Classical spins with Kitaev, off-diagonal and single-ion terms on the checkerboard lattice, with J₁, K₁, Γ₁, J₂ and A

The infinite checkerboard lattice consists of the integer points (x, y) with x + y odd, with metric R² = x² + y². Only symmetries that also keep the grid of points with x and y both even count. Each site has a classical unit vector S in three dimensions, and each pair of class 1 has the energy J₁ S·S′ + K₁ S_γS′_γ − Γ₁ n_αn_β(S_αS′_β + S_βS′_α) and each pair of class 2 has the energy J₂ S·S′. For the separation (x, y) from S to S′, n is the shortest integer vector along (x, y, 0), γ is the axis on which n vanishes, and α, β are the axes on which n is not zero. Each site adds A S_z².

class | R² | example | pairs per site
1 | 2 | (1,0) to (0,1) | 2
2 | 4 | (−1,0) to (1,0) | 1

Bound the ground-state energy per site, E₀, for (J₁, K₁, Γ₁, J₂, A) = (1, 5, −4, 3, 3), (2, −2, −3, −1, −1), (6, 3, 2, −1, −2) and (−1, 1, −4, 3, 3).

Lower bounds given as decimals are rounded down. Gaps come from the printed bounds.

The Luttinger–Tisza method relaxes |S| = 1 on every site to ⟨|S|²⟩ = 1 on average. The energy is then a quadratic form in Fourier modes, so E₀ ≥ min λ(k), where λ is the lowest eigenvalue of Λ = ½ Σ M e^(ik·r), summed over the separations r from one sublattice to another, with M the matrix of a bond S·MS′ (and twice the single-ion matrix at r = 0). Here k·r = ux + vy, and the sublattices are those of (0,1) and (1,0). The nonzero upper entries are
Λ(1x,1x) = Λ(1y,1y) = J₂ cos 2v
Λ(1x,2x) = Λ(1y,2y) = 2J₁ cos u cos v
Λ(1x,2y) = Λ(1y,2x) = 2Γ₁ sin u sin v
Λ(1z,1z) = J₂ cos 2v + A
Λ(1z,2z) = 2J₁ cos u cos v + 2K₁ cos u cos v
Λ(2x,2x) = Λ(2y,2y) = J₂ cos 2u
Λ(2z,2z) = J₂ cos 2u + A

Symmetric points of the zone, with some exact eigenvalues, are:
k₁ = (0°, 0°): J₂ + A − 2J₁ − 2K₁, J₂ − 2J₁ (×2), 2J₁ + J₂ (×2), 2J₁ + 2K₁ + J₂ + A
k₂ = (90°, 0°): −J₂ (×2), A − J₂, J₂ (×2), J₂ + A
k₃ = (90°, 90°): −2Γ₁ − J₂ (×2), A − J₂ (×2), 2Γ₁ − J₂ (×2)

For (1, 5, −4, 3, 3), the largest singular value of M is 6 in class 1 and 3 in class 2, and the single-ion term is at least 0, so term by term E₀ ≥ −2·6 − 3 = −15.
In floating point, λ = −6, −3, −11 at the symmetric points. The least found is −11, at k₃. A grid of N steps along each reciprocal period misses at most B(2π/N)²/8, where B sums bounds on Λ's second derivatives in those phases. With B = 12, the grids N = 8, 64, 8192 (refined only where needed, in interval arithmetic) each have the least λ = −11, and so prove E₀ ≥ −11.93, −11.015, −11.0001, in 0.1 s.
Coplanar spins with periods (2,2), (2,−2), pointing along [1,0,0] at (1,0); [0,1,0] at (0,1); [−1,0,0] at (3,0); [0,−1,0] at (2,1), have energies per site, coupling by coupling, of (0, 0, −8, −3, 0) and E = −11. So −11.0001 ≤ E₀ ≤ −11. Relative to the size of the upper bound, the gaps were 36% (terms) and 0.00091% (Luttinger–Tisza, all from the grid and rounding).

For (2, −2, −3, −1, −1), the largest singular value of M is 5 in class 1 and 1 in class 2, and the single-ion term is at least −1, so term by term E₀ ≥ −2·5 − 1 − 1 = −12.
Here λ = −5, −2, −5 at the symmetric points. The least found is −5, at k₁ and k₃. With B = 7, the grids N = 8, 64, 8192 each have the least λ = −5, and so prove E₀ ≥ −5.54, −5.0085, −5.0001, in 10 s.
Collinear spins with periods (2,0), (0,2), pointing along [1,0,0] at (1,0); [−1,0,0] at (0,1), have energies (−4, 0, 0, −1, 0) and E = −5. So −5.0001 ≤ E₀ ≤ −5. The gaps were 140% (terms) and 0.0020% (Luttinger–Tisza, all from the grid and rounding).

For (6, 3, 2, −1, −2), the largest singular value of M is 9 in class 1 and 1 in class 2, and the single-ion term is at least −2, so term by term E₀ ≥ −2·9 − 1 − 2 = −21.
Here λ = −21, −3, −3 at the symmetric points. The least found is −21, at k₁.
Collinear spins with periods (2,0), (0,2), pointing along [0,0,−1] at (1,0); [0,0,1] at (0,1), have energies (−12, −6, 0, −1, −2) and E = −21. So E₀ = −21.

For (−1, 1, −4, 3, 3), the largest singular value of M is 5 in class 1 and 3 in class 2, and the single-ion term is at least 0, so term by term E₀ ≥ −2·5 − 3 = −13.
Here λ = 1, −3, −11 at the symmetric points. The least found is −11, at k₃. With B = 11, the grids N = 8, 64, 8192 each have the least λ = −11, and so prove E₀ ≥ −11.85, −11.014, −11.0001.
Coplanar spins with periods (2,2), (2,−2), pointing along [−1,0,0] at (1,0); [0,−1,0] at (0,1); [1,0,0] at (3,0); [0,1,0] at (2,1), have energies (0, 0, −8, −3, 0) and E = −11. So −11.0001 ≤ E₀ ≤ −11. The gaps were 18% (terms) and 0.00091% (Luttinger–Tisza, all from the grid and rounding).